Three electrons on a sphere around a monopole

Three electrons move on a continuous sphere of radius R = 3 bohr, pierced evenly by five flux quanta (all Landau levels, no Zeeman term). In units of R and ħ²/mR², and with kinetic momenta π, H = Σ½πᵢ² + ΣV over three pairs, with V = 3/r along the chord r. E is the lowest level with S = 3/2, L = 5/2.

Bounds are rounded outwards (lower ones down, upper ones up). Gaps come from the printed numbers.

Shells l = 5/2, 7/2, 9/2, 11/2, … have energies 1.25, 4.75, 9.25, 14.75, … This symmetry first occurs in the configuration (5/2)³, and has 1, 2, 3, 2, 1, 5, 1, … multiplets at kinetic energies 3.75, 7.25, 10.75, 11.75, 14.25, 15.25, 17.25, … So r ≤ 2 gives E ≥ 3.75 + 3 × 1.5 = 8.25.

In Legendre polynomials 1/r = ΣPₖ and r = 4/3 − (4/5)P₁ − (4/21)P₂ − (4/45)P₃ − (4/77)P₄ − … By exchange symmetry and angular momentum J, that state and the first of some other symmetries have these numbers of pairs.
pair | J | ⟨1/r⟩ = ⟨P₀⟩ + ⟨P₁⟩ + … | ⟨r⟩ | S = 3/2, L = 5/2 | S = 3/2, L = 3/2 | S = 1/2, L = 3/2 | S = 3/2, L = 9/2
(5/2)², antisymmetric | 0 | 1 − 5/7 + 5/14 − 5/42 + 1/42 + … = 6/11 | 24/13 | 2/3 | 0 | 0 | 0
(5/2)², antisymmetric | 2 | 1 − 23/49 + 1/28 + 29/588 − 1/84 + … = 325/539 | 1700/1001 | 5/6 | 15/7 | 3/7 | 9/14
(5/2)², antisymmetric | 4 | 1 + 5/49 − 5/28 − 95/1764 − 1/252 + … = 4199/4851 | 1292/1001 | 3/2 | 6/7 | 15/14 | 33/14
(5/2)², symmetric | 1 | 1 − 31/49 + 23/98 − 11/294 − 1/294 + … = 130/231 | 1800/1001 | 0 | 0 | 6/5 | 0
(5/2)², symmetric | 3 | 1 − 11/49 − 29/196 + 79/1764 + 19/1764 + … = 1105/1617 | 1.5366 | 0 | 0 | 3/10 | 0
For S = 3/2, L = 5/2, first order is 3.75 + 3 × (0.3636 + 0.5025 + 1.2984), so E ≤ 10.244. Bazley's V ≥ Π(ΠV⁻¹Π)⁻¹Π, with Π projecting on this configuration, puts 1/⟨r⟩ for ⟨1/r⟩, giving 3.75 + 3 × (0.3611 + 0.4907 + 1.1622) ≈ 9.792, but the untouched levels start at 7.25, so only that much is proved.

Projecting V + c on all products under a kinetic cut leaves the others above cut − 3c. For example 1/(V + 13.5) ≈ 0.0618 − 0.00841P₁ − 0.00633P₂ − 0.00500P₃ − … Against Rayleigh–Ritz there, relative to the Coulomb shift 6.30:
cut | multiplets | c | lower | upper | gap | time
10.75 | 3 | 0.2 | 9.960 | 10.127 | 2.7% | 20 ms
15.25 | 9 | 1.7 | 10.028 | 10.066 | 0.60% | 30 ms
23.75 | 28 | 4.5 | 10.0439 | 10.0531 | 0.15% | 0.099 s
34.25 | 58 | 8 | 10.0473 | 10.0511 | 0.060% | 0.31 s
50.75 | 121 | 13.5 | 10.0487 | 10.0505 | 0.029% | 1.8 s
At the last cut c = 0 would give 10.0463. Altogether 10.0487 ≤ E ≤ 10.0505. In the trial state's main configurations, the projected (and trial) state has weight 0.966 (0.965) in (5/2)³, 0.026 (0.026) in (5/2)²(7/2), 0.006 (0.006) in (5/2)(7/2)² and 0.001 (0.001) in (5/2)²(9/2), and its pairs average P₁ ≈ −0.290 (−0.290), P₂ ≈ −0.016 (−0.016) and P₃ ≈ −0.022 (−0.022).

The same method encloses those other symmetries' lowest levels.
symmetry | first in | first order | lowest level | against E
S = 3/2, L = 3/2 | (5/2)³ | 3.75 + 3 × (1.2921 + 0.7419) ≈ 9.852 | [9.7245, 9.7260] | 0.3227 to 0.3260 below
S = 1/2, L = 3/2 | (5/2)³ | 3.75 + 3 × (0.2584 + 0.9274 + 0.6753 + 0.2050) ≈ 9.948 | [9.8033, 9.8072] | 0.2415 to 0.2472 below
S = 3/2, L = 9/2 | (5/2)³ | 3.75 + 3 × (0.3876 + 2.0403) ≈ 11.034 | [10.6414, 10.6449] | 0.5909 to 0.5962 above